Sturmian bounds for HeH₇⁸⁺ as a piece of the face-centred cubic lattice

Nuclei 1–8, of charges 1, 1, 1, 1, 1, 2, 1, 1, are fixed at (0,0,1), (0,2,1), (1,0,0), (1,2,0), (2,0,1), (2,1,2), (2,2,1) and (3,1,1), in units of 1/√2. An electron in ℝ³, at distances r₁, …, r₈ from them, has H = −½Δ − 1/r₁ − … − 1/r₅ − 2/r₆ − 1/r₇ − 1/r₈ in atomic units. We enclose its ground energy E.

Bounds are rounded outwards (lower ones down, upper ones up), and the ratios Mv/v up for E's lower bound and down for its upper one. Gaps and percentages of −E come from the printed bounds.

The point group Cs makes the sites within {1,2}, {3,4} and {5,7} equivalent. The table gives the distances Rᵢⱼ, the potential of the other charges Zⱼ, and ⟨H⟩ (rounded up) in each nucleus's own 1s orbital. Distances, overlaps and matrices are shown rounded, but used unrounded.
site | to 1 | to 2 | to 3 | to 4 | to 5 | to 6 | to 7 | to 8 | Σ Zⱼ/Rᵢⱼ | 1s energy
1 | 0 | 1.41 | 1 | 1.73 | 1.41 | 1.73 | 2 | 2.24 | 5.09 | −4.92
3 | 1 | 1.73 | 0 | 1.41 | 1 | 1.73 | 1.73 | 1.73 | 5.59 | −5.20
5 | 1.41 | 2 | 1 | 1.73 | 0 | 1 | 1.41 | 1 | 6.49 | −5.63
6 | 1.73 | 1.73 | 1.73 | 1.73 | 1 | 0 | 1 | 1 | 5.31 | −7.13
8 | 2.24 | 2.24 | 1.73 | 1.73 | 1 | 1 | 1 | 0 | 6.05 | −5.33
Site 6 gives E ≤ −7.13, and merging all 9 units of charge gives E ≥ −40.5.

In the inner product of −½Δ + k²/2, k/rᵢ = Σₙ Pᵢₙ/n, where Pᵢₙ projects on the n² Sturmians of shell n about site i (hydrogen orbitals, all with exponent k). So H ≥ −k²/2 exactly when K = Σ ZᵢPᵢₙ/n is at most k (Birman–Schwinger). Past shell N, replacing 1/n by 1/(N+1) raises K and gives a lower bound on E, while replacing it by 0 gives an upper bound. As Σₙ Pᵢₙ = 1, either leaves a finite matrix.

For N = 1, K ≤ 4.5 + ½Σ ZᵢPᵢ₁, and that sum's nonzero eigenvalues are those of Mᵢⱼ = S(Rᵢⱼ)Zⱼ, with the overlap S(R) = (1+kR)e^(−kR). For a positive v, the top one lies between the least and greatest (Mv)ᵢ/vᵢ (Collatz–Wielandt). At k = 5.6, S(1) = 0.024, S(1.41) = 0.0032, S(1.73) = 0.00066 and the rest are under 0.0005. Here are M, with its columns summed over equivalent sites, and a v:
M | 1,2 | 3,4 | 5,7 | 6 | 8 | v | Mv/v
1 | 1.003 | 0.025 | 0.003 | 0.001 | <0.001 | 1 | 1.034
3 | 0.025 | 1.003 | 0.025 | 0.001 | 0.001 | 1 | 1.056
5 | 0.003 | 0.025 | 1.003 | 0.049 | 0.024 | 1 | 1.105
6 | 0.001 | 0.001 | 0.049 | 2 | 0.024 | 1 | 2.076
8 | <0.001 | 0.001 | 0.049 | 0.049 | 1 | 1 | 1.100
So K ≤ 4.5 + 2.076/2 ≤ 5.6, and E ≥ −15.68.
For the upper bound, K ≥ Σ ZᵢPᵢ₁. At k = 2.5, S(1) = 0.287, S(1.41) = 0.132, S(1.73) = 0.070, S(2) = 0.040 and S(2.24) = 0.025. Here are M, with its columns summed over equivalent sites, and a v:
M | 1,2 | 3,4 | 5,7 | 6 | 8 | v | Mv/v
1 | 1.132 | 0.357 | 0.173 | 0.140 | 0.025 | 1 | 2.783
3 | 0.357 | 1.132 | 0.357 | 0.140 | 0.070 | 1 | 3.474
5 | 0.173 | 0.357 | 1.132 | 0.575 | 0.287 | 3 | 2.553
6 | 0.140 | 0.140 | 0.575 | 2 | 0.287 | 5 | 2.573
8 | 0.049 | 0.140 | 0.575 | 0.575 | 1 | 3 | 2.595
So K reaches 2.553 ≥ 2.5, and E ≤ −3.125.

More shells, with k tuned, give these bounds in interval arithmetic. Only functions invariant under Cs are needed, as the ground state is positive.
N | functions | tail 9/(N+1) | lower | upper | gap/(−E) | time
1 | 5 | 9/2 | −15.2 | −3.2 | 156% | 30 ms
2 | 23 | 3 | −9.70 | −5.10 | 60% | 30 ms
3 | 62 | 9/4 | −8.23 | −6.53 | 22% | 30 ms
4 | 130 | 9/5 | −7.88 | −7.29 | 7.7% | 30 ms
6 | 385 | 9/7 | −7.77 | −7.64 | 1.7% | 0.1 s
8 | 852 | 1 | −7.738 | −7.691 | 0.61% | 0.6 s
10 | 1595 | 9/11 | −7.730 | −7.704 | 0.34% | 2.3 s
From N = 6 to 10 the gap falls like N^−3.2. The upper bound passes site 6's −7.13 by N = 4. An uncertified Ritz calculation in 389 Gaussians gives −7.720.

A cut only misprices the weight beyond it. Here, uncertified, are the N = 10 trial state's weights ⟨Pᵢₙ⟩ in percent, the Gaussians' ⟨1/rᵢ⟩ = −∂E/∂Zᵢ, and the same derivative of the N = 2 lower bound.
site | n=1 | 2 | 3 | 4 | 5 | 6 | n>6 | ⟨1/rᵢ⟩ | at N=2
1 | 1.1 | 6.5 | 20.5 | 33.1 | 24.5 | 7.4 | 6.9 | 0.649 | 1.33
3 | 2.6 | 11.4 | 26.9 | 32.1 | 17.0 | 4.1 | 5.9 | 0.738 | 1.34
5 | 15.1 | 35.9 | 34.9 | 10.3 | 1.4 | 0.8 | 1.6 | 1.18 | 1.49
6 | 46.4 | 34.7 | 15.4 | 2.6 | 0.5 | 0.1 | 0.3 | 1.75 | 3.88
8 | 11.8 | 34.5 | 38.4 | 11.5 | 1.3 | 0.8 | 1.7 | 1.12 | 1.50
So ⟨−½Δ⟩ ≈ −7.720 + 2×0.649 + 2×0.738 + 2×1.18 + 2×1.75 + 1.12 ≈ 2.0. Cutting only some sites from 8 shells to 2 drops the lower bound from −7.738 to −8.282 for {1,2} (7.1% of −E), −8.193 for {3,4} (5.9%), −7.846 for {5,7} (1.4%), −7.791 for {8} (0.69%) and −7.761 for {6} (0.30%).